Strictly correlated electrons in Rb⁸⁺ 1s² (2s,2p)⁸ (3s,3p)⁸ 3d¹⁰ (4s,4p)¹

In the continuum and atomic units, Rb⁸⁺ is given a spherical model density ρ by Slater's rules, with ζ rounded to two decimals. Each shell's radial distribution is ∝ r²ⁿ exp(−2ζr): 1s² has n = 1, ζ = 37 − 0.3 = 36.7; (2s,2p)⁸ has n = 2, ζ = (37 − 7·0.35 − 2·0.85)/2 → 16.43; (3s,3p)⁸ has n = 3, ζ = (37 − 7·0.35 − 8·0.85 − 2)/3 → 8.58; 3d¹⁰ has n = 3, ζ = (37 − 9·0.35 − 18)/3 → 5.28; (4s,4p)¹ has n = 3.7, ζ = (37 − 18·0.85 − 10)/3.7 → 3.16. Pairs at distance d repel with w = 1/d. V is the least mean repulsion of any plan, a joint distribution of the 29 positions with density ρ.

Bounds on V are rounded outwards (lower ones down, upper ones up), and percentages come from the printed numbers unless stated otherwise. Lieb and Oxford's integral is replaced by an upper bound, and each ⟨1/r⟩_k is rounded up.

Per electron, the shells have
shell | ⟨1/r⟩ | ⟨r⟩ | ⟨r²⟩ | mean 1/d with itself and later shells
1s | 36.7 | 0.0409 | 0.00223 | 22.94, 8.036, 2.860, 1.760, 0.8541
2sp | 8.21 | 0.152 | 0.0278 | 5.969, 2.802, 1.754, 0.8540
3sp | 2.86 | 0.408 | 0.190 | 2.215, 1.620, 0.8499
3d | 1.76 | 0.663 | 0.502 | 1.363, 0.8261
4sp | 0.854 | 1.33 | 1.98 | 0.6799
The Hartree energy is U = ½∬ρρ/d ≈ 2·22.94 + 16·8.036 + 16·2.860 + 20·1.760 + 2·0.8541 + 32·5.969 + 64·2.802 + 80·1.754 + 8·0.8540 + 32·2.215 + 80·1.620 + 8·0.8499 + 50·1.363 + 10·0.8261 + 0.5·0.6799 ≈ 1059. The unrounded terms give 1058.582, which is used below.

Lieb and Oxford's inequality gives V ≥ U − 1.68∫ρ^(4/3) ≥ U − 1.68·117.8 ≥ 860.

A simple plan puts electron k in the k-th concentric shell of unit charge, in a random direction. By Newton's theorem it sees the inner ones as central charges, so V ≤ Σ(k − 1)⟨1/r⟩_k ≤ 1·21.8 + 2·14.2 + 3·10.9 + 4·8.93 + 5·7.66 + 6·6.69 + 7·5.90 + 8·5.21 + 9·4.60 + 10·4.07 + 11·3.62 + 12·3.26 + 13·2.96 + 14·2.72 + 15·2.52 + 16·2.34 + 17·2.19 + 18·2.05 + 19·1.92 + 20·1.80 + 21·1.68 + 22·1.57 + 23·1.46 + 24·1.35 + 25·1.24 + 26·1.11 + 27·0.956 + 28·0.696 ≤ 981.

Upper bounds. The mean number N(r) within r is 1, 2, … at r = 0.0350, 0.0592, 0.0826, 0.103, 0.122, 0.140, 0.160, 0.181, 0.205, 0.232, 0.261, 0.292, 0.323, 0.353, 0.383, 0.413, 0.443, 0.474, 0.506, 0.540, 0.576, 0.616, 0.661, 0.713, 0.775, 0.853, 0.963, 1.16. Cut ρ into 2900 thin shells of equal weight, deal them into 100 equally likely configurations, optimize each one's angles and rotate it at random. Placing electrons at N(r) = t, 1 + t, 2 + t, … for 0 < t < 1 gives V ≤ 896.63, the zigzag t, 2 − t, 2 + t, 4 − t, 4 + t, … gives 894.95, and annealing the deal gives 894.64 (30 s).

Lower bounds. Suppose w ≥ g = u(r) + u(r′) + Σ_{l≤L} K_l(r, r′) P_l(cos θ) at all radii and mutual angles θ, where each kernel K_l is positive semidefinite. Summed over all pairs and self-pairs, its term is a sum of squared multipole moments, which average at least those of ρ (zero for l > 0). So V ≥ 28∫ρu + ½∬ρρK₀ − ½Σ∫ρK_l(r, r). A semidefinite program finds g in 22 radial splines, and interval arithmetic checks it everywhere, lowering it slightly where needed. Gaps to the best plan are relative to U − V ≈ 164:
L | unknowns | V ≥ | gap | time | g at r = r′ = 0.37
0 | 253 | 687.58 | 126% | 12 s | 1.35
1 | 506 | 853.06 | 25% | 24 s | 1.91 + 0.84 cos θ
2 | 759 | 881.53 | 8.0% | 28 s | 2.08 + 1.11 cos θ + 0.38 P₂
3 | 1012 | 891.83 | 1.7% | 37 s | 2.20 + 1.32 cos θ + 0.63 P₂ + 0.22 P₃
4 | 1265 | 893.62 | 0.62% | 38 s | 2.25 + 1.42 cos θ + 0.76 P₂ + 0.32 P₃ + 0.08 P₄
6 | 1771 | 893.87 | 0.47% | 52 s | 2.27 + 1.46 cos θ + 0.82 P₂ + 0.37 P₃ + 0.12 P₄ + 0.02 P₅
8 | 2277 | 893.92 | 0.44% | 62 s | 2.27 + 1.46 cos θ + 0.82 P₂ + 0.38 P₃ + 0.13 P₄ + 0.02 P₅
Terms of g under 0.005 in size are left out.

So 893.92 ≤ V ≤ 894.64, and rounding outwards, −164.67 ≤ V − U ≤ −163.94. What follows is uncertified. In the best plan, multipole fluctuations account for 3% of the unrounded gap (l = 1), 4% (l = 2), 5% (l = 3), 4% (l = 4), 5% (l = 5), 3% (l = 6) and 3% (l = 7). The rest is any other l, w − g on the plan's pairs, and discretization. The point-charge-plus-continuum model of V − U, −1.451∫ρ^(4/3) + 0.005317∫|∇ρ|²/ρ^(4/3) ≈ −170.69 + 6.63 = −164.06, lies inside that bracket.

The bound's derivative approximates the Kantorovich potential v = δV/δρ; a trap −v would balance the repulsion. The last three columns are averages over the best plan, for an electron at r and for the count within r:
r | N(r) | ρ | v − v(1.7) | r² × outward force | distance to nearest neighbour | count's variance
0.015 | 0.20 | 10604 | 117 | 0.05 | 0.072 | 0.2
0.026 | 0.61 | 4960 | 114 | 0.20 | 0.064 | 0.2
0.097 | 3.70 | 427 | 88.7 | 2.91 | 0.099 | 0.2
0.16 | 7.02 | 154 | 72.3 | 5.70 | 0.14 | 0.2
0.23 | 9.94 | 53 | 59.1 | 8.46 | 0.19 | 1.0
0.32 | 12.90 | 25 | 47.0 | 11.58 | 0.26 | 1.0
0.41 | 15.90 | 16 | 38.1 | 14.46 | 0.31 | 0.7
0.51 | 19.13 | 9.2 | 30.6 | 17.18 | 0.38 | 1.1
0.63 | 22.32 | 4.6 | 23.7 | 19.90 | 0.43 | 1.5
0.8 | 25.36 | 1.7 | 16.5 | 22.57 | 0.53 | 0.8
1.3 | 28.35 | 0.092 | 4.82 | 25.99 | 0.93 | 0.3
1.7 | 28.79 | 0.016 | 0 | 27.03 | 1.2 | 0.2

How closely the rounded series for g follow w at r = r′ = 0.37 (rounded and not yet lowered, they can slightly exceed it):
θ | w | L = 1 | L = 2 | L = 4 | L = 8
15° | 10.35 | 2.72 | 3.49 | 4.62 | 4.82
30° | 5.22 | 2.64 | 3.28 | 4.06 | 4.17
45° | 3.53 | 2.50 | 2.96 | 3.36 | 3.38
60° | 2.70 | 2.33 | 2.59 | 2.70 | 2.70
75° | 2.22 | 2.13 | 2.22 | 2.21 | 2.21
90° | 1.91 | 1.91 | 1.89 | 1.90 | 1.91
105° | 1.70 | 1.69 | 1.64 | 1.70 | 1.71
120° | 1.56 | 1.49 | 1.48 | 1.56 | 1.56
150° | 1.40 | 1.18 | 1.36 | 1.39 | 1.40
180° | 1.35 | 1.07 | 1.35 | 1.35 | 1.36

Each program's dual is a relaxed pair distribution. In any plan 29 + 2⟨Σ_{i<j} P_l(cos θ)⟩ is a mean square, but these distributions need to keep it nonnegative only for l ≤ L:
l | L = 1 | L = 2 | L = 4 | L = 8 | plan
1 | 0.1 | 0.3 | 0.1 | 0.1 | 0.1
2 | −363 | 1.1 | 1.8 | 2.1 | 1.4
3 | 67 | −353 | 3 | 3 | 4
4 | 312 | 277 | 4 | 6 | 8
5 | −18 | 5 | −85 | 26 | 18
6 | −188 | 251 | 164 | 86 | 95